Weighted Anderson clusters for a spin-½ Heisenberg strip with six sites and two triangles per cell

Each cell n ∈ ℤ has spins aₙ, bₙ, cₙ, dₙ, fₙ and gₙ of length ½ (ħ = 1), and

H = Σₙ [aₙ·bₙ + bₙ·cₙ + 1.5 (aₙ·cₙ + bₙ·dₙ + gₙ·bₙ₊₁ + dₙ·fₙ + fₙ·gₙ + dₙ·gₙ)].

Bound the ground-state energy per cell, e, by sharing each coupling among its copies in a finite cluster, equally and then optimally.

Gaps come from the printed, rounded bounds.

If the translates of K add up to H, then e is at least K's lowest level. All bounds are verified and rounded outwards. On the consecutive sites d₁, f₁, g₁, a₂, b₂, c₂, d₂ (written d₁…d₂), equal shares give

K = a₂·b₂ + b₂·c₂ + (3/2) (a₂·c₂ + b₂·d₂ + g₁·b₂ + d₁·f₁ + f₁·g₁ + d₁·g₁).

The sectors of K begin at −3.75 for total spin ½ (14 multiplets), −2.656 for 3/2 (14), −0.770 for 5/2 (6) and 2.75 for 7/2 (1). So e ≥ −3.75.

On d₁…f₂, equal shares give

K = a₂·b₂ + b₂·c₂ + (3/2) (a₂·c₂ + b₂·d₂ + g₁·b₂ + f₁·g₁ + d₁·g₁) + (3/4) (d₁·f₁ + d₂·f₂).

The sectors of K begin at −3.673 for total spin 0 (14 multiplets), −3.8613 for 1 (28), −2.434 for 2 (20), −0.788 for 3 (7) and 2.75 for 4 (1). So e ≥ −3.862.

The lowest multiplet has ⟨d₁·f₁⟩ = 0.25 and ⟨d₂·f₂⟩ = −0.35. To first order, moving part of a positive coupling to a copy with a higher mean raises the level. Optimizing and rounding gives

K = a₂·b₂ + b₂·c₂ + 1.5 a₂·c₂ + 1.5 b₂·d₂ + 1.5 g₁·b₂ + 1.1 d₁·f₁ + 0.4 d₂·f₂ + 1.5 f₁·g₁ + 1.5 d₁·g₁.

The sectors of K begin at −3.667 for total spin 0, −3.67801 for 1, −2.382 for 2, −0.778 for 3 and 2.75 for 4. So e ≥ −3.679. This cluster's −3.671 in the table below uses the shares before rounding.

Matrix-product states of bond dimension χ give e ≤ −2.819 (χ = 2), −3.488 (χ = 4), −3.580 (χ = 8), −3.582 (χ = 16) and −3.583 (χ = 32 to 48). For 14 of the 36 clusters tried, picked by their results, the table has the lower bound with equal shares, that level's total spin, and the bound with optimized shares. A gap is the distance to −3.583 as a fraction of |e| ≈ 3.583.

cluster | spins | states | equal shares | total spin | gap | optimized | gap | time
d₁…d₂ | 7 | 128 | −3.75 | ½ | 4.7% | −3.75 | 4.7% | 0.03 s
d₁…f₂ | 8 | 256 | −3.862 | 1 | 7.8% | −3.671 | 2.5% | 0.03 s
a₁…c₂ | 9 | 512 | −3.928 | ½ | 9.6% | −3.928 | 9.6% | 0.03 s
b₁…d₂ | 9 | 512 | −3.950 | ½ | 10% | −3.685 | 2.8% | 0.06 s
c₁…f₂ | 9 | 512 | −3.862 | degenerate | 7.8% | −3.671 | 2.5% | 0.04 s
d₁…g₂ | 9 | 512 | −3.75 | ½ | 4.7% | −3.635 | 1.5% | 0.06 s
f₁…a₃ | 9 | 512 | −3.862 | degenerate | 7.8% | −3.671 | 2.5% | 0.04 s
g₁…b₃ | 9 | 512 | −3.950 | ½ | 10% | −3.685 | 2.8% | 0.05 s
c₁…g₂ | 10 | 1024 | −3.75001 | degenerate | 4.7% | −3.635 | 1.5% | 0.06 s
b₁…g₂ | 11 | 2048 | −3.987 | ½ | 11% | −3.632 | 1.4% | 0.1 s
g₁…d₃ | 11 | 2048 | −3.667 | ½ | 2.3% | −3.634 | 1.4% | 0.05 s
a₁…g₂ | 12 | 4096 | −3.805 | 0 | 6.2% | −3.632 | 1.4% | 0.1 s
d₁…d₃ | 13 | 8192 | −3.685 | ½ | 2.8% | −3.616 | 0.92% | 0.3 s
d₁…f₃ | 14 | 16384 | −3.739 | 1 | 4.4% | −3.613 | 0.84% | 0.9 s

So −3.613 ≤ e ≤ −3.583. The lower bound comes from the row d₁…f₃, whose shares are listed below. Optimized, d₁…g₂ already beats the −3.667 of eleven spins with equal shares. The cluster a₁…c₂, which cuts g₀·b₁ on the left and b₂·d₂ on the right, leaves an optimized gap of 0.345, which is 6.6 times the 0.052 of d₁…g₂, which cuts b₁·d₁ on the left and g₂·b₃ on the right. On b₁…g₂ optimizing gains 0.355. With the rest kept equal, reweighting bₙ·cₙ alone recovers 51% of the unrounded gain; bₙ·dₙ, dₙ·fₙ, fₙ·gₙ and dₙ·gₙ alone, 14% (separate gains need not add up).

On d₁…f₃, the rounded shares below, listed from left to right, prove e ≥ −3.613. At the optimum, some state of the lowest level gives all copies of a term one mean. The means are uncertified.

term | copies' means at equal shares | new shares | common mean at the optimum | trial state
aₙ·bₙ | 0.00, 0.00 | 0.51, 0.49 | 0.000 | 0.000
bₙ·cₙ | 0.00, 0.00 | 0.51, 0.49 | 0.000 | 0.000
aₙ·cₙ | −0.75, −0.75 | 0.75, 0.75 | −0.750 | −0.750
bₙ·dₙ | −0.66, −0.47 | 1.02, 0.48 | −0.470 | −0.588
gₙ·bₙ₊₁ | −0.23, −0.39 | 0.83, 0.67 | −0.478 | −0.352
dₙ·fₙ | 0.25, −0.02, −0.49 | 0.25, 1.16, 0.09 | −0.400 | −0.169
fₙ·gₙ | −0.47, −0.53 | 0.41, 1.09 | −0.366 | −0.574
dₙ·gₙ | −0.47, −0.10 | 0.38, 1.12 | 0.055 | 0.043

With coupling J on aₙ·cₙ, bₙ·dₙ, gₙ·bₙ₊₁, dₙ·fₙ, fₙ·gₙ and dₙ·gₙ, the cluster d₁…f₂ has these rounded best shares. The upper bounds use χ ≤ 16.

J | equal-share bound | shares of dₙ·fₙ | e ≥ | e ≤
0.375 | −1.452 | 0.35, 0.025 | −1.306 | −1.284
0.75 | −1.954 | 0.6, 0.15 | −1.843 | −1.791
2.25 | −5.792 | 1.75, 0.5 | −5.519 | −5.374
3 | −7.723 | 2.25, 0.75 | −7.344 | −7.165